Ground-state bootstrap of a circuit of four Josephson junctions on three islands

Superconducting islands 1, 2 and 3 and the ground, 0, are joined by the junctions 1–0, 2–0, 2–3 (flux phase π) and 3–0. A junction of the default area, 1, has capacitance C and Josephson energy 10, in units of e²/2C. A further capacitance C joins each of 1–2 and 2–3. H = 4nᵀc⁻¹n + V, where c is the capacitance matrix in units of C, nⱼ = −i ∂/∂φⱼ counts Cooper pairs, with no cut-off, and
  V = −10 cos φ₁ − 10 cos φ₂ − 10 cos φ₃ + 10 cos(φ₂ − φ₃).
Bound the ground energy E₀ on both sides.

Bounds, including derived ones, are rounded outwards (lower ones down, upper ones up). Gaps and growth factors come from the printed numbers.

Here c = [2, −1, 0; −1, 4, −2; 0, −2, 3], so the charging energy is (32n₁² + 24n₁n₂ + 16n₁n₃ + 24n₂² + 32n₂n₃ + 28n₃²)/13. The ground state is invariant under (φ₁, φ₂, φ₃) → (−φ₁, −φ₂, −φ₃). For an angle θ, write i[H, θ] = 2κm with [θ, m] = i, and V′ = i[m, V]. The stationarity of m sin tθ is the recursion 2κt⟨m cos tθ m⟩ = ⟨V′ sin tθ⟩ − ½κt³⟨cos tθ⟩. For instance, at t = 1:
  θ = φ₁: κ = 32/13, m = n₁ + 0.375n₂ + 0.25n₃, V′ = 10 sin φ₁ + 3.75 sin φ₂ + 2.5 sin φ₃ − 1.25 sin(φ₂ − φ₃)
    ⟨m cos θ m⟩ = (520 − 128⟨cos φ₁⟩ − 520⟨cos 2φ₁⟩ − 195⟨cos(φ₁ + φ₂)⟩ − 130⟨cos(φ₁ + φ₃)⟩ + 130⟨cos(φ₁ − φ₃)⟩ + 195⟨cos(φ₁ − φ₂)⟩ + 65⟨cos(φ₁ + φ₂ − φ₃)⟩ − 65⟨cos(φ₁ − φ₂ + φ₃)⟩)/512
  θ = φ₂: κ = 24/13, m = (3n₁ + 6n₂ + 4n₃)/6, V′ = (15 sin φ₁ + 30 sin φ₂ + 20 sin φ₃ − 10 sin(φ₂ − φ₃))/3
    ⟨m cos θ m⟩ = (390 − 72⟨cos φ₂⟩ − 130⟨cos φ₃⟩ − 195⟨cos(φ₁ + φ₂)⟩ + 195⟨cos(φ₁ − φ₂)⟩ − 390⟨cos 2φ₂⟩ − 260⟨cos(φ₂ + φ₃)⟩ + 260⟨cos(φ₂ − φ₃)⟩ + 130⟨cos(2φ₂ − φ₃)⟩)/288

For a real periodic F, H is the local energy ε = (H exp F)/exp F plus a positive form in the operators ∂ⱼ − ∂ⱼF. Take
  F = 1.1 cos φ₁ + 1.3 cos φ₂ + 1.2 cos φ₃ − 1.2 cos(φ₂ − φ₃)
  ∂₁F = −1.1 sin φ₁
  ∂₂F = −1.3 sin φ₂ + 1.2 sin(φ₂ − φ₃)
  ∂₃F = −1.2 sin φ₃ − 1.2 sin(φ₂ − φ₃)
  ε = (−1855 − 2370 cos φ₁ − 2038 cos φ₂ − 2098 cos φ₃ + 484 cos 2φ₁ + 429 cos(φ₁ + φ₂) + 264 cos(φ₁ + φ₃) − 264 cos(φ₁ − φ₃) − 429 cos(φ₁ − φ₂) + 507 cos 2φ₂ + 624 cos(φ₂ + φ₃) + 2026 cos(φ₂ − φ₃) + 504 cos 2φ₃ − 132 cos(φ₁ + φ₂ − φ₃) + 132 cos(φ₁ − φ₂ + φ₃) − 312 cos(2φ₂ − φ₃) − 432 cos(φ₂ − 2φ₃) + 360 cos(2φ₂ − 2φ₃))/325
A sum of squares proves ε ≥ −19.1, so E₀ ≥ −19.1.

At level L, an operator O combines products of up to L of V's exponentials, and of up to L − 1 with one nⱼ. Every state has ⟨O†O⟩ ≥ 0, and the ground state is stationary and has ⟨O†[H, O]⟩ ≥ 0 too. The least and greatest ⟨H⟩ that they allow bound E₀, by exactly checked semidefinite duals. The gap is from the lower bound to the best trial energy, relative to the zero-point energy, E₀ − min V ≈ 7.99.

L | operators | lower, from ⟨O†O⟩ alone | lower | upper | gap | seconds
1 | 12 | −18.70 | −18.28 | none | 0.16 | 0.1
2 | 62 | −17.18 | −17.062 | −15.12 | 0.0061 | 9

Trial states give E₀ ≤ −15.87 (a product state) and E₀ ≤ −17.013 (all |nⱼ| ≤ 9). With constraints left out at level 2:

restriction | lower | distance from the best trial energy grows by
no exponential multiplies an nⱼ | −17.29 | ×5.7
only multiples of one term's angle | −17.12 | ×2.2
no product of two exponentials | −17.26 | ×5.0
no new operator uses φ₁ | −17.29 | ×5.7
no new operator uses φ₂ − φ₃ | −17.18 | ×3.4

The constraints bound other means too. The last two columns are uncertified.

mean of | certified at level 2, with ⟨H⟩ ≤ the trial energy | an optimum of ⟨O†O⟩ ≥ 0 at level 1 | product state
cos φ₁ | [0.818, 0.829] | 0.83 | 0.82
cos φ₂ | [0.36, 0.48] | 0.45 | 0.51
cos(φ₂ − φ₃) | [−0.50, −0.39] | −0.47 | −0.18
cos φ₃ | [0.27, 0.42] | 0.40 | 0.49
n₁² | [0.662, 0.702] | 0.57 | 0.64
n₁n₂ | [−0.167, −0.102] | −0.10 | 0 within 10⁻⁴
n₃² | [0.64, 0.86] | 0.55 | 0.62

O = −0.8 sin φ₂ + 0.7 sin φ₃ − sin(φ₂ − φ₃) has zero mean, ⟨O[H, O]⟩ ≤ 1.521 and ⟨O²⟩ ≥ 3.035, so E₁ − E₀ ≤ 0.502 (diagonalization gives 0.250). With a flux phase of 0 on junction 2–3 instead, level 2 and a trial state put E₀ in [−29.6546, −29.6497], lower by at least 12.5. The harmonic approximation min V + ½Σω, with min V ≈ −25 and ω ≈ 4.24, 5.29, 7.66, gives −16.405, which is provably too high.